The one-dimensional soft-Coulomb model of [He–H–H–H]⁺

Four electrons on a continuous line repel by w(r) = 1/√(r² + 1), in atomic units. Fixed nuclei of charges 2, 1, 1 and 1 at x = −4.5, −0.5, 2 and 4.5 attract each with v(x) = −2/√((x + 4.5)² + 1) − 1/√((x + 0.5)² + 1) − 1/√((x − 2)² + 1) − 1/√((x − 4.5)² + 1). E is the lowest singlet. Nuclear repulsion is not included.

Bounds, including those on v and orbital energies, are rounded outwards (lower ones down, upper ones up). Gaps come from the printed numbers.

Cutting the line at ±13 with Neumann conditions can only lower E, and v ≥ −0.437 outside. With one, two, three or four electrons out there, their repulsion dropped and the rest bounded as below, the energy is at least −4.886 − 0.437 = −5.323, −3.693 − 2 × 0.437 = −4.567, −2.019 − 3 × 0.437 = −3.330 or −4 × 0.437 = −1.748. So a lower bound for |x| < 13 holds on the whole line, up to −5.323.

At the nuclei, v(−4.5) = −2 − 1/√17 − 1/√43.25 − 1/√82 = −2.505, v(−0.5) = −2/√17 − 1 − 1/√7.25 − 1/√26 = −2.053, v(2) = −2/√43.25 − 1/√7.25 − 1 − 1/√7.25 = −2.047 and v(4.5) = −2/√82 − 1/√26 − 1/√7.25 − 1 = −1.788. Inside the cuts, orbitals 1 to 6 have energies of at least −2.019, −1.867, −1.644, −1.402, −1.216, −0.956. Dropping w gives E ≥ −2 × 2.019 − 2 × 1.867 = −7.772.

A preliminary trial state gives E ≤ −5.79. Bazley's inequality w ≥ P[P(w + c)⁻¹P]⁻¹P − c holds for any projection P and shift c > 0. If P keeps the orbital products with energy under the cutoff −5.79 + 6c, all others stay at or above −5.79, and a finite matrix gives the bound. Projected singly, the pairs in the orbitals (1,1,2,2), even or odd under exchange, would trade means for harmonic means:
pair | number | ⟨w⟩ | 1/⟨1/(w + 0.02)⟩ − 0.02
(1,1) even | 1 | 0.713 | 0.612
(1,2) odd | 3 | 0.238 − 0.026 ≈ 0.212 | 0.189
(1,2) even | 1 | 0.238 + 0.026 ≈ 0.264 | 0.203
(2,2) even | 1 | 0.579 | 0.444
First order is about −7.772 + 0.713 + 3 × 0.212 + 0.264 + 0.579 ≈ −5.580. The cutoff −5.67 keeps 150 singlets and gives −5.818. The best trial state's main configurations in the first eight orbitals have these uncertified weights.
orbitals | energy | in that matrix's lowest state | in the best trial state
(1,1,2,2) | −2 × 2.019 − 2 × 1.867 = −7.772 | 0.5754 | 0.5675
(1,1,2,3) | −2 × 2.019 − 1.867 − 1.644 = −7.549 | 0.2293 | 0.2288
(1,1,2,4) | −2 × 2.019 − 1.867 − 1.402 = −7.307 | 0.0989 | 0.0985
(1,1,2,5) | −2 × 2.019 − 1.867 − 1.216 = −7.121 | 0.0304 | 0.0305
(1,1,3,3) | −2 × 2.019 − 2 × 1.644 = −7.326 | 0.0101 | 0.0100
(1,1,2,6) | −2 × 2.019 − 1.867 − 0.956 = −6.861 | 0.0067 | 0.0069
(1,1,4,4) | −2 × 2.019 − 2 × 1.402 = −6.842 | 0.0062 | 0.0065
all others | – | 0.0430 | 0.0513

Rayleigh–Ritz with walls at ±13 gives upper bounds, and gaps are relative to w's effect, 1.97.
c | cutoff | Neumann states | lower | upper | gap | time
0.02 | −5.67 | 150 | −5.818 | −5.800 | 0.91% | 0.26 s
0.15 | −4.89 | 455 | −5.8096 | −5.8029 | 0.34% | 0.64 s
0.3 | −3.99 | 1239 | −5.8065 | −5.8037 | 0.14% | 2.1 s
So −5.8065 ≤ E ≤ −5.8037. Removing electrons in turn (the least spin is lowest, by Lieb–Mattis) leaves [He–H–H–H]²⁺ in [−4.88557, −4.88496], costing 0.91813 to 0.92154, then [He–H–H–H]³⁺ in [−3.69262, −3.69261], costing 1.19234 to 1.19296, then [He–H–H–H]⁴⁺ in [−2.01826, −2.01825], costing 1.67435 to 1.67437.

Moving the four nuclei gives:
spacings | nuclear repulsion | that plus E
3, 1.5, 1.5 | 2w(1.5) + 3w(3) + 2w(4.5) + 2w(6) = 2.8207 | [−3.9192, −3.9141]
3.5, 2, 2 | 2.3085 | [−3.9063, −3.9016]
4, 2.5, 2.5 | 1.94895 | [−3.8576, −3.8547]
4.5, 3, 3 | 1.6847 | [−3.8078, −3.8007]
5.5, 4, 4 | 1.3240 | [−3.720, −3.707]
The total rises at each step outwards.